Particular solutions in a notched hexagon

The vertices are A(3, 0), B(4, 1), C(3, 4), D(2, 2), E(0, 3) and F(0, 1), anticlockwise. Enclose the lowest eigenvalues of the continuum −∇² with hard walls.

Bounds are rounded outwards (lower ones down, upper ones up), and the relative error ε is rounded up.

In polar coordinates about a corner, with θ = 0 on the next side and continuous across the polygon, write [ν] = J_ν(1.84r) sin νθ. If ν is a multiple of 180°/angle, this vanishes on both adjacent sides. The sum u of the terms below solves −∇²u = 1.84²u exactly, and is fitted to be small on the walls. Every fit starts from an accurate finite-element estimate of the level.

corner | angle | terms | r, θ at (2.6, 1.2) | value there
A | 116.57° | 2.09[1.544] − 1.17[3.088] − 0.76[4.633] | 1.265, 63.4° | 1.139
B | 116.57° | 1.18[1.544] − 1.7[3.088] + 2[4.633] | 1.414, 63.4° | 0.639
C | 45° | −2.93[4] | 2.828, 18.4° | −1.121
D | 270° | 1.5[2/3] − 0.31[4/3] + 1.16[2] + 0.87[8/3] + 0.49[10/3] − 2.34[4] | 1.000, 153.4° | 0.819
E | 63.43° | −1.05[2.838] | 3.162, 55.3° | −0.046
F | 108.43° | −0.09[1.660] − 1.07[3.320] | 2.608, 22.8° | −0.430

side | u at its midpoint, corner by corner | proved bound on its size along the side
AB | −0.5284 + 0.4389 + 0.1322 − 0.0380 = 0.0047 | 0.014
BC | −0.638 + 0.624 − 0.079 + 0.068 = −0.025 | 0.026
CD | −0.3948 − 0.0852 + 0.4094 + 0.0710 = 0.0004 | 0.019
DE | −0.451 − 0.828 + 1.011 + 0.263 = −0.005 | 0.027
EF | −0.525 − 0.424 + 0.631 + 0.321 = 0.003 | 0.029
FA | 0.8606 − 0.1065 − 0.5062 − 0.2564 = −0.0085 | 0.019

On the disc of radius 1 about (2.6, 1.2), the angular mean of u is 1.000 J₀(1.84r), whose square integrates to 1.000²π×1²(J₀² + J₁²), with J₀ = 0.317 and J₁ = 0.582 at the rim. So ‖u‖ ≥ 1.17. Then ε = (wall maximum)√area/‖u‖ ≤ 0.029√8.5/1.17 ≤ 0.073, and Moler–Payne puts a level between 1.84²/(1 ± ε), in [3.15, 3.66]. It is λ₁, since finite elements prove λ₂ ≥ 5.34. Longer sums, with the wavenumber refitted, give:

terms | relative error ε | lower | upper | time
24 | 0.0093 | 3.347 | 3.411 | 0.3 s
32 | 0.00068 | 3.3762 | 3.3809 | 0.4 s
40 | 4.3×10⁻⁵ | 3.37841 | 3.37871 | 0.4 s
48 | 1.5×10⁻⁵ | 3.37850 | 3.37861 | 0.6 s

With one corner left out and all 40 terms placed at the others, ε is 0.91 without D (ν = 2/3), 0.015 without A (ν = 1.544), 0.012 without B (ν = 1.544), 0.0035 without F (ν = 1.660), 0.00020 without C (ν = 4) and 6.8×10⁻⁵ without E (ν = 2.838).

Higher levels are enclosed in the same way, and numbered by finite-element bounds on their neighbours.

level | the one before ≤ | the next ≥ | ε, 48 terms | enclosure
2 | 3.38 | 8.02 | 2.2×10⁻⁵ | 5.38984 to 5.39009
3 | 5.39 | 9.13 | 2.7×10⁻⁵ | 8.12356 to 8.12401
4 | 8.13 | 12.7 | 7.7×10⁻⁵ | 9.2839 to 9.2854